Glauber dynamics of a lattice gas on the diamond lattice

Every site of the diamond lattice (each site has 4 neighbours) has a particle (●) or none (○). A configuration's weight has a factor 1/2 per bond with both ends occupied and 3/2 per particle. At rate 1 each site is redrawn given the rest. Bound the generator's least nonzero decay rate Δ, for all large periodic systems whose sides are multiples of 6 cells.

All bounds and ranges are rounded outwards (lower limits down, upper ones up). The percentage width comes from the printed bounds.

Dobrushin's bound. A one-site difference between two coupled copies heals at rate 1. It spreads to a neighbour no faster than its influence, the total variation by which it changes that neighbour's law. So Δ ≥ 1 − Σ influence. Throughout, outside neighbours are treated as independent, even if shared or adjacent, which only adds cases. A site's law, as one neighbour (the partner) changes, with one row for each value of its odds:
other neighbours | odds ●:○ without the partner | P(●) if the partner is ●, ○ | influence
●●● | 3:16 | 3/35, 3/19 | 48/665
●●○ | 3:8 | 3/19, 3/11 | 24/209
●○○ | 3:4 | 3/11, 3/7 | 12/77
○○○ | 3:2 | 3/7, 3/5 | 6/35
Here 1 − (4·6/35) gives Δ ≥ 11/35.

Pairs. Minus the generator is a sum H of projectors hₓ = 1 − (conditional average over site x), which commute unless adjacent, so H² ≥ H + Σ{h,h′} over bonds. Also {h,h′} ≥ −c(h + h′), with c the two sites' maximal correlation given the rest. The largest distinct values:
their odds without each other | joint weights | c²
3:2, 3:2 | [[9,12], [12,8]] | 72²/(21·20·21·20) = 36/1225
So the largest c equals the largest influence, and this gains nothing on Dobrushin.

The coefficient of h may depend on the other sites, which h leaves alone. An exact check shows {h,h′} + ah + a′h′ ≥ 0 with these a, listed by the site's odds without its partner, for partner ●, ○:
3:16 → 0.15, 0.07; 3:8 → 0.18, 0.11; 3:4 → 0.2, 0.14; 3:2 → 0.2, 0.15
Over its bonds, a site's a add up to 4·0.15 = 0.6 amid ●●●●; 0.07 + 3·0.18 = 0.61 amid ●●●○; 2·0.11 + 2·0.2 = 0.62 amid ●●○○; 3·0.14 + 0.2 = 0.62 amid ●○○○; 4·0.15 = 0.6 amid ○○○○. The largest possible sum is 0.62, so Δ ≥ 0.38.

Clusters. A semidefinite program shares the products in H² among the bonds and the connected sets of k sites, so that each set's Σb{h,h′} + Σah is ≥ 0 for every boundary. Then Δ ≥ 1 − Σa, summed over the sets that contain a site.
k | shapes | boundary cases | Δ ≥ (each a constant) | Δ ≥ (each a depends on the neighbours) | unknowns in the latter | seconds
2 | 1 | 10 | 0.314 | 0.401 | 8 | 0.02
3 | 1 | 40 | 0.330 | 0.409 | 27 | 0.08
4 | 2 | 128 | 0.364 | 0.412 | 50 | 0.8
5 | 3 | 519 | 0.399 | 0.415 | 105 | 21
Without the positive products of non-neighbours, k = 5 gives 0.408.

Upper bound. Δ ≤ ⟨H²⟩/⟨H⟩ for any test function. Take Σεₓuₓ, with u = 1, 0 on ●, ○ and ε alternating in sign. With dₓ = hₓuₓ, the ratio is 1 + 2Σ_bonds Re(ε*ε′)⟨dd′⟩/Σ_sites |ε|²⟨d²⟩. Each average lies between its extremes over all boundary conditions of a surrounding patch:
patch | ⟨d²⟩ | ⟨dd′⟩ | Δ ≤
8 sites (0.01 s) | 0.18 to 0.236 | 0.0239 to 0.0383 | 0.595
10 sites (0.01 s) | 0.182 to 0.234 | 0.0242 to 0.0379 | 0.587
14 sites (0.02 s) | 0.187 to 0.229 | 0.025 to 0.0367 | 0.564
20 sites (0.4 s) | 0.192 to 0.222 | 0.0261 to 0.0348 | 0.530
Per cell, the last is 1 + (−8·0.0261)/(2·0.222). So 0.415 ≤ Δ ≤ 0.530, a width of 22% of the upper bound.